A particle in a convex heptagon

The vertices are A(6, 0), B(7, 3), C(7, 4), D(5, 7), E(3, 7), F(0, 5) and G(0, 1). Bound the lowest eigenvalue λ of the continuum −∇² with hard walls.

Bounds are rounded outwards (lower ones down, upper ones up), and mean energies are rounded up. Gaps and errors come from the printed bounds.

Each side has a linear function d that vanishes on it, and a point's distance from it is d/|∇d|.

side | function | length | value at (4, 4) | length/distance
AB | d₁ = y + 18 − 3x | √10 | 10 | 1
BC | d₂ = 7 − x | 1 | 3 | 1/3
CD | d₃ = 29 − 3x − 2y | √13 | 9 | 13/9
DE | d₄ = 7 − y | 2 | 3 | 2/3
EF | d₅ = 2x + 15 − 3y | √13 | 11 | 13/11
FG | d₆ = x | 4 | 4 | 1
GA | d₇ = x + 6y − 6 | √37 | 22 | 37/22

The area is S = 38.5, the perimeter P = 23.456, and the last column adds up to Q = 7.3081. As 15d₃ + 16d₅ + 13d₇ = 597, the inradius is R ≤ 597/(15√13 + 16√13 + 13√37) ≤ 3.129. With j = 2.4048255… the first zero of J₀, the classical inequalities for convex regions give:

name | inequality | bound
Hersch | λ ≥ (π/2R)² | 0.2520
Makai | λ ≥ (πP/4S)² | 0.2289
Faber–Krahn | λ ≥ πj²/S | 0.4719
Pólya–Szegő | λ ≤ j²Q/2S | 0.5489
Pólya | λ ≤ (πP/2S)² | 0.9159

Next, |∇ψ|² = (∂yψ)² + (∂xψ)². The longest chords in these directions are (41/6)×(0, 1) (between D and (5, 1/6)) and 7×(1, 0) (between C and (0, 4)). On a chord t×v, the squared derivative along v costs at least π²/t², so λ ≥ π²(36/1681 + 1/49) ≥ 0.4127.

Barta's bound is the infimum of −∇²φ/φ for a positive φ. With φ = d₁^0.7 d₃^0.6 d₄^0.5 d₅^0.5 d₆^0.7 d₇^0.9 that ratio is

2.1/d₁² + 3.12/d₃² + 0.25/d₄² + 3.25/d₅² + 0.21/d₆² + 3.33/d₇² − 5.88/(d₁d₃) + 0.7/(d₁d₄) + 6.3/(d₁d₅) + 2.94/(d₁d₆) − 3.78/(d₁d₇) − 1.2/(d₃d₄) + 2.52/(d₃d₆) + 16.2/(d₃d₇) − 1.5/(d₄d₅) + 5.4/(d₄d₇) − 1.4/(d₅d₆) + 14.4/(d₅d₇) − 1.26/(d₆d₇).

Exact Bernstein coefficients on 17 triangles show it to be at least 0.357. At (3.6, 3.8), where d = (11, 3.4, 10.6, 3.2, 10.8, 3.6, 20.4), it is 0.3586. This bound is below Faber–Krahn's.

Crouzeix–Raviart elements prove λ₂ ≥ 1.18, so Temple's bound is mean − variance/(1.18 − mean). The trial states are d₁d₂d₃d₄d₅d₆d₇ times a polynomial. The mean energy and variance below belong to the polynomial that is best for Temple, and Rayleigh's upper bound has its own.

degree | terms | mean | variance | Temple | Rayleigh | gap/Rayleigh | time
0 | 1 | 0.6744 | 0.2332 | 0.2131 | 0.6744 | 68% | 9 ms
1 | 3 | 0.59108 | 0.10765 | 0.4082 | 0.5556 | 27% | 10 ms
2 | 6 | 0.6087 | 0.1128 | 0.4112 | 0.5239 | 22% | 10 ms
4 | 15 | 0.63133 | 0.105 | 0.4399 | 0.5032 | 13% | 20 ms
6 | 28 | 0.6287 | 0.0956 | 0.4552 | 0.4972 | 8.4% | 40 ms
8 | 45 | 0.62376 | 0.089922 | 0.4620 | 0.4952 | 6.7% | 60 ms

Lehmann–Goerisch with 886 quintic finite-element functions gives 0.4934940 ≤ λ ≤ 0.4934945. Measured from the latter, Temple's error at degree 8 is about 18 times Rayleigh's. At B, with 161.6°, ψ grows as r^1.11, but these polynomials as r².